A donor in a flat parabolic dot

The confinement has ω_x = 0.25 and ω_y = 0.5. In effective atomic units and without spin, H = ½p² + 0.03125x² + 0.125y² − 1/r. Enclose E, the lowest level with even parity under x → −x and even parity under y → −y, in the 2D continuum.

Bounds, including intermediate ones, are rounded outwards (lower ones down, upper ones up), and each ε up to which W ≥ 0 is proved is rounded down. Gaps and percentages come from the printed numbers.

Expanded, H = H₀ − 1/r with H₀ = ½p² + 0.03125x² + 0.125y². Its normal modes have Ω = 0.25 along x; Ω = 0.5 along y. So its spectrum in the sector starts at E₀ = 0.375.

Dropping the harmonic terms leaves the Coulomb level n = 1/2, so E ≥ −2. Giving 0.4955p² to the attraction puts its level n = 1/2 at −2/0.991. Then H₀ − 0.4955p² starts at 0.375·√0.009 ≥ 0.035. Together, E ≥ −1.984. From above, the trial function e^(−λr) with n, abs(m) = 1/2, 0 has ⟨H⟩ = 0.5λ² − 2λ + (15/128)/λ², and λ = 2 gives E ≤ −1.970.

To prove E ≥ ε, show that H − ε has no negative eigenvalue. For a share t of the kinetic energy, write H − ε = [t(p² + λ²)/2 − 1/r] + W. The bracket is diagonal in the Sturmians, which are Coulomb functions with the common exponent λ and ⟨1/r⟩ = 1. Its entries are tλn − 1, with n = radial nodes + |m| + ½, so only the first few are negative. If W ≥ 0, then W ≥ WP(PWP)⁻¹PW for any projector P (Aronszajn), and with P on a few Sturmians that leaves a finite matrix. For one function φ, with w = ⟨s, Wφ⟩ on each Sturmian s, the determinant changes sign, so that one negative eigenvalue is lifted, if ⟨φ, Wφ⟩ + Σw²/(tλn − 1) < 0. Sturmians left out of a table have w = 0.

Take t = 0.9966, λ = 2 and ε = −1.972. Then H₀ − 0.4983p² starts at 0.375·√0.0034 ≥ 0.021866. That is at least ε + tλ²/2 = 0.0212, so W ≥ 0. For the single Sturmian φ with n, abs(m) = 1/2, 0,
  Wφ = [0.0034/r − 0.028 + 0.03125x² + 0.125y²]φ.
The table has each operator's element between s and φ at λ = 1. By scaling, w is their sum with the weights −0.028/2 = −0.014, 0.03125/2³ ≈ 0.0039063 and 0.125/2³ = 0.015625, plus 0.0034 for s = φ.
s (n, abs(m)) | overlap | x² | y² | w | tλn − 1 | w²/(tλn − 1)
1/2, 0 | 1/2 | 3/8 | 3/8 | 0.003724 | −0.0034 | −0.004079
3/2, 0 | −1/2 | −9/8 | −9/8 | −0.01497 | 1.9898 | 1.126e-4
5/2, 0 | 0 | 9/8 | 9/8 | 0.02197 | 3.983 | 1.212e-4
5/2, 2 | 0 | 5√3/8 | −5√3/8 | −0.01269 | 3.983 | 4.043e-5
7/2, 0 | 0 | −3/8 | −3/8 | −0.007324 | 5.9762 | 9.0e-6
7/2, 2 | 0 | −√15/8 | √15/8 | 0.005673 | 5.9762 | 5.4e-6
The last column and ⟨φ, Wφ⟩ = 0.003724 add up to −6.6e-5 < 0. That lifts the bracket's only negative entry, so E ≥ −1.972.

Now P takes all Sturmians with n ≤ N. The upper bound is Rayleigh–Ritz's in the same shells, with its own λ, and both are checked in interval arithmetic.
N | functions | λ | t | lower | upper | gap/binding | seconds, given λ
1/2 | 1 | 2.1 | 0.9369 | −1.97171 | −1.97070 | 4.3e-4 | 0.03
3/2 | 2 | 2.1 | 0.9369 | −1.971708 | −1.97151 | 8.4e-5 | 0.03
5/2 | 4 | 2 | 0.9966 | −1.97168231 | −1.9716753 | 3.0e-6 | 0.03
9/2 | 9 | 2 | 0.996 | −1.971682021 | −1.971681952 | 2.9e-8 | 0.02
The binding energy obeys 2.346681952 ≤ E₀ − E ≤ 2.346682021, and relative gaps use its lower end. The earlier lower bounds fall short of the best upper one by 1.2% (free atom), 0.52% (shared kinetic energy) and 0.014% (one-function projection). For a host like CdTe (mass 0.1, permittivity 10) the energy unit is 27.2 meV, so this level lies about 63.8 meV below E₀.

Perturbation theory from −2 adds 15/512 at first order, and −9.477e-4 (|m| = 0) and −1.824e-4 (|m| = 2) at second order. Its total, −1.971833, is below the best lower bound by 0.0064% of the binding energy.

At N = 3/2 and λ = 2.1, a small t leaves more Sturmians with tλn < 1, and a large t makes W ≥ 0 fail sooner:
t | 1/(tλ) | W ≥ 0 is proved up to ε = | lower
0.09 | 5.29 | 0.159 | none found
0.2 | 2.38 | −0.106 | −2.014
0.5 | 0.952 | −0.838 | −1.97261
0.9369 | 0.508 | −1.9717 | −1.971708
0.96 | 0.496 | −2.0418 | −2.0419

The best Ritz function's moments (uncertified), with the first trial's in brackets, are ⟨1/r⟩ ≈ 4.05 (4.00), ⟨x²⟩ ≈ 0.180 (0.188) and ⟨y²⟩ ≈ 0.175 (0.188).

Other levels, bounded the same way:
sector | level | lower | upper | level − E ≥ | ≤
odd in x, even in y | 1 | 0.0579 | 0.0580 | 2.0295 | 2.0297
even in x, odd in y | 1 | 0.2190 | 0.2191 | 2.1906 | 2.1908
odd in x, odd in y | 1 | 0.7077 | 0.7079 | 2.6793 | 2.6796

Varying a factor on the confining frequencies:
factor | E₀ | binding at least | at most
0.3 | 0.1125 | 2.1098 | 2.1099
0.7 | 0.2625 | 2.2483 | 2.2484
1 | 0.375 | 2.3466 | 2.3467
1.4 | 0.525 | 2.4709 | 2.4710